Error bounds on the dipole moment μ_z of H₂NC

H₂NC is planar (yz), with N–C in that order along the twofold axis z. It has N–H = 1.03 Å, N–C = 1.29 Å and ∠HNC = 123°. Ĥ is the Coulomb Hamiltonian of 9 electrons (6 more are frozen) in 9 orbitals: 4a₁² 1b₂² 1b₁² 5a₁² 2b₂¹ of Hartree–Fock (ROHF) in cc-pVDZ, and the 4 virtual combinations closest to the STO-3G space. Its rounded integrals define a finite-basis problem, not the continuum one. Energies are in mEh, with totals counted from E(ROHF) = −93.386 Eh. The spin-averaged Fock levels are 4a₁ −826 (54% on N), 1b₂ −714 (58% on N), 1b₁ −499 (81% on N), 5a₁ −450 (90% on C), 2b₂ −73 (94% on C), 2b₁ 278 (81% on C), 6a₁ 496 (59% on H), 3b₂ 617 (54% on H) and 7a₁ 865 (57% on C). Percentages are uncertified weights of orbitals on sets of like atoms and, below, of vectors in excitations i → a of the ROHF determinant (only the largest are listed).

ψ is the lowest of 2252 ²B₂ states (in C₂v), and A is the dipole moment μ_z, Σqz over all charges q, about the centre of nuclear charge (in D). Operators are projected on these states. Enclose ⟨A⟩ in ψ from the means E, a and standard deviations σ, Δ of Ĥ, A in trial states φ: Ritz vectors in the Hartree–Fock determinant's Krylov spaces. A sharp floor under the second level may be used. Bounds are rounded outwards. Widths are taken from the printed bounds; other table entries, intermediate steps and diagnostics use unrounded values.

As an exception, ratios quoted in the text come from the printed numbers. Bounds on sin θ and the margin after ± are rounded up, and the worst-case cos θ down.

The one-electron matrix of A has the rounded eigenvalues −6.42, −4.16, −4.06, −1.9, 1.95, 2.13, 2.75, 4.91, 5.18, and the frozen electrons add −1.27. Filling the unrounded ones from either end with 5 up spins and 4 down spins gives A₋ = −32.4 ≤ A ≤ A₊ = 30.7. Shell by shell, ROHF gives −1.272 (frozen electrons) + 2×1.577 (4a₁) + 2×3.046 (1b₂) + 2×1.090 (1b₁) − 2×5.170 (5a₁) − 3.457 (2b₂) ≈ −3.64. The determinant's Δ² = 2×2.32² (1b₁ → 2b₁) + 2×1.74² (5a₁ → 7a₁) + 1.90² (2b₂ → 3b₂) + 2×1.25² (1b₂ → 3b₂) + 2×1.16² (5a₁ → 6a₁) + 1.56² (1b₂ → 2b₂) + … ≈ 5.71², and its σ² = 370² is 12% 4a₁ 1b₁ → 2b₁ 7a₁, 12% 1b₂² → 3b₂² and 9.8% 4a₁ 1b₂ → 6a₁ 3b₂. The second ²B₂ level (92% 1b₁ → 2b₁), rounded down, is β = 272. A verified Cholesky factorization of Ĥ − β plus a rank-one term proves that only ψ lies below it (this step needs the whole matrix, and is not timed below).

Write ψ = φ cos θ + χ sin θ, with χ ⊥ φ. Any admixture of levels above β adds to the spread of φ's energy, so (Temple, Eckart) tan θ ≤ σ/(β − E), which for Krylov 2 is 143.4/(272 + 66.0): at worst, sin θ = 0.3906 and cos θ = 0.9205. If B ⪰ 0 has mean b in φ, Cauchy–Schwarz gives ⟨B⟩ ≥ ⟨ψ|B|φ⟩²/b ≥ (b cos θ − Δ sin θ)²/b for a positive bracket (Weinhold). Here a = −3.68 and Δ = 5.303. For B = A + 32.4 the bracket is 28.72×0.9205 − 5.303×0.3906 = 24.37, so ⟨A⟩ ≥ −32.4 + 24.37²/28.72 ≈ −11.8. For B = 30.7 − A the bracket is 34.38×0.9205 − 5.303×0.3906 = 29.58, so ⟨A⟩ ≤ 30.7 − 29.58²/34.38 ≈ 5.3. Without Δ, the bound a ± (A₊ − A₋) sin θ = −3.68 ± 24.7 is 2.9 times as wide.

The same steps for each trial state, with the milliseconds taken to find it, give:
φ | dimension | ms | E | σ | a | Δ | sin θ ≤ | lower | upper
ROHF | 1 | <0.1 | 0.0 | 370 | −3.64 | 5.71 | 0.806 | −27.1 | 23.5
Krylov 2 | 2 | 7 | −66.0 | 143 | −3.68 | 5.30 | 0.391 | −11.8 | 5.3
Krylov 4 | 4 | 14 | −76.7 | 57.8 | −3.71 | 5.18 | 0.164 | −6.2 | −1.1
Krylov 6 | 6 | 20 | −78.5 | 27.7 | −3.73 | 5.23 | 0.0789 | −4.8 | −2.7
Krylov 8 | 8 | 26 | −78.9 | 12.5 | −3.76 | 5.27 | 0.0355 | −4.17 | −3.34
Krylov 12 | 12 | 37 | −79.0 | 1.98 | −3.79 | 5.27 | 0.00565 | −3.86 | −3.73
Krylov 16 | 16 | 48 | −79.0 | 0.380 | −3.794 | 5.27 | 0.00109 | −3.806 | −3.782
Krylov 24 | 24 | 67 | −79.0 | 0.00628 | −3.79332 | 5.27 | 1.79×10⁻⁵ | −3.79351 | −3.79313

The ROHF value, −3.642958, is first excluded by Krylov 12, and Krylov 24 proves that correlation in this space lowers ⟨A⟩ by 0.15017 to 0.15056 D. ⟨A⟩ is negative, as Krylov 4 is the first to prove. The width at Krylov 24 is 0.25% of 0.150, the distance from ROHF's −3.643 to the uncertified true −3.793.

Diagonalization (uncertified) gives E₀ = −79.03 and ⟨A⟩ = −3.793305, and locates the slack. For some of the trial states, the table compares the bound on sin θ that an exact E₀ would allow with the true value, and then shows what the error χ is made of and how much it changes ⟨A⟩:
φ | E − E₀ | Eckart's √((E − E₀)/(β − E₀)) | true sin θ | χ | unsigned cosine of χ and (A − a)φ | linear term, sin 2θ ⟨χ, Aφ⟩ | ⟨A⟩ − a
Krylov 2 | 13 | 0.20 | 0.13 | 47% singles | 0.10 | −0.13 | −0.11
Krylov 4 | 2.3 | 0.081 | 0.063 | 76% singles | 0.13 | −0.087 | −0.087
Krylov 6 | 0.49 | 0.038 | 0.029 | 82% singles | 0.20 | −0.060 | −0.061
Krylov 8 | 0.094 | 0.017 | 0.012 | 62% singles | 0.27 | −0.034 | −0.034
Krylov 12 | 0.0024 | 0.0026 | 0.0019 | 71% singles | 0.061 | −0.0012 | −0.0012

At Krylov 4, the bound on sin θ is 2.6 times the truth: it allows for an error only 351 above E₀, while the root-mean-square excitation is 920.

With Krylov 24's sin θ ≤ 1.79×10⁻⁵, other observables are bounded too:
observable | range | ROHF | a | Δ | lower | upper
N–H midpoint density, the density of all electrons halfway between those nuclei, averaged over the 2 such bonds (in a₀⁻³) | [0.097, 0.563] | 0.41 | 0.4068706 | 0.102 | 0.4068669 | 0.4068743
occupation of 2b₁, the number of electrons in that orbital | [0, 2] | 0 | 0.051705 | 0.288 | 0.051695 | 0.051716

Varying N–C, with new orbitals, Krylov 24 gives:
N–C | β − E | σ | sin θ ≤ | range | a | Δ | lower | upper
1.10 Å | 449 | 0.00259 | 5.78×10⁻⁶ | [−30.3, 27.4] | −4.00776 | 5.03 | −4.00782 | −4.00770
1.29 Å | 351 | 0.00628 | 1.79×10⁻⁵ | [−32.4, 30.7] | −3.79332 | 5.27 | −3.79351 | −3.79313
1.50 Å | 263 | 0.0171 | 6.53×10⁻⁵ | [−35, 34.6] | −3.1317 | 5.57 | −3.1324 | −3.1309
1.70 Å | 192 | 0.0516 | 0.000269 | [−37.9, 38.4] | −2.3808 | 5.84 | −2.3840 | −2.3776
2.10 Å | 88 | 0.993 | 0.0113 | [−44.9, 46.5] | −1.43 | 6.14 | −1.58 | −1.28

So ⟨A⟩ rises at each step from 1.10 Å to 2.10 Å.